Certified bond orders and spin correlations of dodecahexaene in the Pariser–Parr–Pople model

The molecule is C₁₂H₁₄, with the SMILES C=CC=CC=CC=CC=CC=C. Its 12 carbons, numbered in that order, have one π orbital each, and the 11 bonds are 1–2–…–12. The Hamiltonian is H = −Σ tᵢⱼhᵢⱼ + U Σ nᵢ↑nᵢ↓ + Σ Vᵢⱼ(nᵢ − 1)(nⱼ − 1), where hᵢⱼ = Σσ (c†ᵢσ cⱼσ + h.c.) hops along a bond. The hopping tᵢⱼ is 2.2 eV on 2–3, 4–5, 6–7, 8–9 and 10–11, and 2.6 eV on the other bonds, with U = 11.26 eV. The geometry is idealized as flat, with bonds of 1.4 Å and 120° angles; 1–2–3–4, 2–3–4–5, 3–4–5–6, 4–5–6–7, 5–6–7–8, 6–7–8–9, 7–8–9–10, 8–9–10–11 and 9–10–11–12 are trans. The last sum has each pair of atoms once. At r Å apart, Vᵢⱼ is Ohno's form U/√(1 + (Ur/14.4)²) rounded to 0.01 eV, which at the shortest distances gives 7.59 eV at 1.40 Å, 5.25 eV at 2.425 Å and 3.67 eV at 3.704 Å.

Consider the lowest state of this finite lattice model with 12 π electrons and total spin S = Sᶻ = 0, or the equal mixture if there are several. We bound its expectation values of 11 local operators X, such as h₁₂, n₁↑n₁↓ and S₁·S₂. A bond's order is ⟨hᵢⱼ⟩/2.

Bounds are rounded outwards (lower ones down, upper ones up, after a tiny safety margin that can shift even round values). Ratios and percentages come from the printed numbers.

The Hückel levels are ±4.663, ±4.262, ±3.620, ±2.782, ±1.812 and ±0.852 eV, so 12 free electrons close a shell below a gap of 1.704 eV. Atom by atom, the frontier orbitals are (0.34, 0.11, −0.36, −0.21, 0.34, 0.29, −0.29, −0.34, 0.21, 0.36, −0.11, −0.34) at −0.852 eV and (0.34, −0.11, −0.36, 0.21, 0.34, −0.29, −0.29, 0.34, 0.21, −0.36, −0.11, 0.34) at 0.852 eV. A Lanczos vector of spin 0 over 853,776 determinants shows that the lowest singlet has ⟨H⟩ ≤ −25.6166 eV, against −23.6944 eV for the best determinant found, a correlation energy of 1.9222 eV. So that singlet's ⟨X⟩ lies between the least and greatest values over all moments that obey its ceiling on ⟨H⟩, make ⟨A†B⟩ a positive semidefinite matrix, and have ⟨A†Z⟩ = 0 for Z = Σnᵢ − 12 and the total Sᶻ and S⁺. They are also invariant under spin rotations, particle–hole conjugation and the symmetry (1↔12, 2↔11, 3↔10, 4↔9, 5↔8, 6↔7). A and B run over 1, cᵢσ, nᵢ, nᵢ↑nᵢ↓, cᵢ↑cᵢ↓ and the spins Sᵢ and the families below, together with adjoints, spin-rotated images and i ↔ j.

level | added | moments | ⟨H⟩ ≥ | room under the ceiling | room/correlation energy | seconds for all X
1 | nᵢ↓cᵢ↑ on the 12 atoms | 222 | −29.2063 | 3.5897 | 187% | 1.5
2 | c†ᵢσ cⱼσ′ and cᵢσ cⱼσ′ on the 11 bonds; Sᶻᵢcⱼ↑ + S⁻ᵢcⱼ↓ on the 11 bonds | 602 | −26.3069 | 0.6903 | 36% | 6.5
3 | nᵢcⱼ↑ on the 11 bonds; c†ⱼ↓cᵢ↑cᵢ↓ on the 11 bonds; Sᶻᵢcₖ↑ + S⁻ᵢcₖ↓ on the 10 pairs i, k two bonds apart | 1567 | −25.8462 | 0.2296 | 12% | 55
4 | stationarity conditions, ⟨[H, A†B]⟩ = 0, true of any eigenstate, for A and B of the form cᵢ↑ or nᵢ↓cᵢ↑ | 1633 | −25.8462 | 0.2296 | 12% | 61

Each end of each interval on ⟨X⟩ has its own verified certificate.

X | free electrons | level 1 | level 2 | level 3 | level 4 | symmetry-averaged trial state
h₁₂ | 1.801 | [0.46, 2.01] | [1.27, 1.95] | [1.501, 1.886] | [1.501, 1.886] | 1.765
h₂₃ | 0.850 | [−0.28, 1.80] | [0.29, 1.27] | [0.441, 1.016] | [0.441, 1.016] | 0.671
h₃₄ | 1.631 | [0.25, 2.00] | [1.12, 1.86] | [1.341, 1.786] | [1.341, 1.786] | 1.650
h₄₅ | 0.915 | [−0.27, 1.87] | [0.37, 1.36] | [0.495, 1.098] | [0.495, 1.098] | 0.713
h₅₆ | 1.602 | [0.13, 2.01] | [1.03, 1.87] | [1.275, 1.787] | [1.275, 1.787] | 1.634
h₁₂ − h₂₃ | 0.951 | [−1.16, 2.22] | [0.08, 1.60] | [0.528, 1.412] | [0.528, 1.412] | 1.094
n₁↑n₁↓ | 0.250 | [0.00, 0.41] | [0.079, 0.254] | [0.111, 0.213] | [0.111, 0.213] | 0.163
n₂↑n₂↓ | 0.250 | [0.03, 0.43] | [0.107, 0.275] | [0.136, 0.231] | [0.136, 0.231] | 0.182
S₁·S₂ | −0.304 | [−0.71, 0.71] | [−0.56, −0.25] | [−0.514, −0.339] | [−0.514, −0.339] | −0.442
S₁·S₃ | 0.000 | [−0.68, 0.68] | [−0.14, 0.27] | [−0.036, 0.110] | [−0.036, 0.110] | 0.042
S₂·S₃ | −0.068 | [−0.67, 0.67] | [−0.30, 0.06] | [−0.202, −0.003] | [−0.202, −0.003] | −0.075

Level 2 proves that bond 1–2 has a higher order than 2–3. Level 3 proves that the interaction lowers ⟨n₁↑n₁↓⟩, that the interaction lowers ⟨S₁·S₂⟩ and that the interaction lowers ⟨n₂↑n₂↓⟩. No level proves that the spins on atoms 1 and 3 are ferromagnetically correlated, as in the trial state. Subtracting level 4's intervals of h₁₂ and h₂₃ would give [0.485, 1.445], 1.09 times as wide as bounding the difference itself. Stationarity narrows no interval at these digits.

A worse trial state raises the ceiling. At level 3 the interval for h₂₃ then grows like this:

ceiling raised by | room | interval | width/√room
0 | 0.2296 | [0.441, 1.016] | 1.2
0.2 | 0.4296 | [0.338, 1.119] | 1.2
0.7 | 0.9296 | [0.160, 1.296] | 1.2
3 | 3.2296 | [−0.311, 1.717] | 1.1

From the first row to the third, the width goes as the room to the power 0.49, near the ½ expected if the least energy at fixed ⟨X⟩ is quadratic in ⟨X⟩.